Bound states of a network with two attractive vertices and one lead

The wires are AF, BE, CD, CF, DF of length 1; AB, AE, BC, DE of length 3. A half-infinite lead starts at C. A continuous ψ has the energy ∫ψ′² + Σαψ(vertex)², with α = −1 at D and E; α = 0 at A, B and F; α = 2 at C. Count the levels λ = −κ² below the continuum, and bound them.

Bounds on λ and κ are rounded outwards (lower ones down, upper ones up), and for the supersolution κ coth κℓ is rounded down and κ/sinh κℓ up. Percentages and factors come from the printed bounds, and are rounded up.

For given vertex values, named after the vertices, the least energy is approached with ψ linear on the wires and nearly constant on the leads:

5A²/3 + 5B²/3 + 13C²/3 + 4D²/3 + 2E²/3 + 3F² − 2AB/3 − 2AE/3 − 2AF − 2BC/3 − 2BE − 2CD − 2CF − 2DE/3 − 2DF
= (5/3)(A − B/5 − E/5 − 3F/5)² + (8/5)(B − 5C/24 − 2E/3 − F/8)² + (307/72)(C − 72D/307 − 16E/307 − 75F/307)² + (1012/921)(D − 355E/1012 − 573F/506)² − (261/1012)(E + 278F/87)² + (97/29)F².

With one negative square, there is exactly one negative level.

Cutting every wire at its midpoint lowers all levels, and forcing ψ = 0 at a vertex's neighbours raises the lowest. Either way, each attractive vertex is left at the centre of a star, whose κ solves one equation.

vertex | cut star | pinned star
D | κ[2 tanh(κ/2) + tanh(3κ/2)] = 1, κ ≤ 0.693 | unbound: Σ1/ℓ = 7/3 ≥ 1
E | κ[tanh(κ/2) + 2 tanh(3κ/2)] = 1, κ ≤ 0.589 | unbound: Σ1/ℓ = 5/3 ≥ 1

So λ₁ ≥ −0.481. No pinned star binds, though the network does.

For given vertex values, the least energy plus κ²∫ψ² is a quadratic form. Its matrix Q has the diagonal α + κ×(leads) + Σκ coth κℓ and the off-diagonals −κ/sinh κℓ. At κ = 0.34, (κ coth κℓ, κ/sinh κℓ) is (1.038, 0.981) for ℓ = 1; (0.441, 0.282) for ℓ = 3. Rounded down and applied to (26, 34, 14, 35, 55, 24), Q gives

A: 1.920×26 − 0.282×(34 + 55) − 0.981×24 = 1.278
B: 1.920×34 − 0.282×(26 + 14) − 0.981×55 = 0.045
C: 4.857×14 − 0.282×34 − 0.981×(35 + 24) = 0.531
D: 1.517×35 − 0.981×(14 + 24) − 0.282×55 = 0.307
E: 0.920×55 − 0.282×(26 + 35) − 0.981×34 = 0.044
F: 3.114×24 − 0.981×(26 + 14 + 35) = 1.161

Such a positive vector with no negative row (a supersolution) makes Q positive semidefinite, so λ₁ ≥ −0.1156. In general Q has one negative pivot for each level below −κ². Take the pivots from A to F.

At κ = 0.333 they are 1.91, 1.87, 4.80, 1.31, 0.228, 0.011, and at 0.332 the negative one is F's −0.012, so −0.11089 ≤ λ₁ ≤ −0.11022.

Against that upper bound, κ² of the deepest cut star overstates the binding energy by at most a factor of 4.4, and the supersolution, with κ set just above the numerical ground state's, overstates it by at most 4.9%.

With R the inverse of the zero-energy form's matrix, changing one α by −1/Rᵥᵥ makes that form singular, and a level passes through zero.

vertex | α | Rᵥᵥ | the count becomes
A | 0 | 23/97 | 2 for α < −97/23 ≈ −4.22
B | 0 | −5/97 | 0 for α ≥ 97/5
C | 2 | 21/97 | 2 for α < −55/21 ≈ −2.62
D | −1 | 42/97 | 2 for α < −139/42 ≈ −3.31
E | −1 | −80/97 | 0 for α ≥ 17/80 ≈ 0.213
F | 0 | 29/97 | 2 for α < −97/29 ≈ −3.34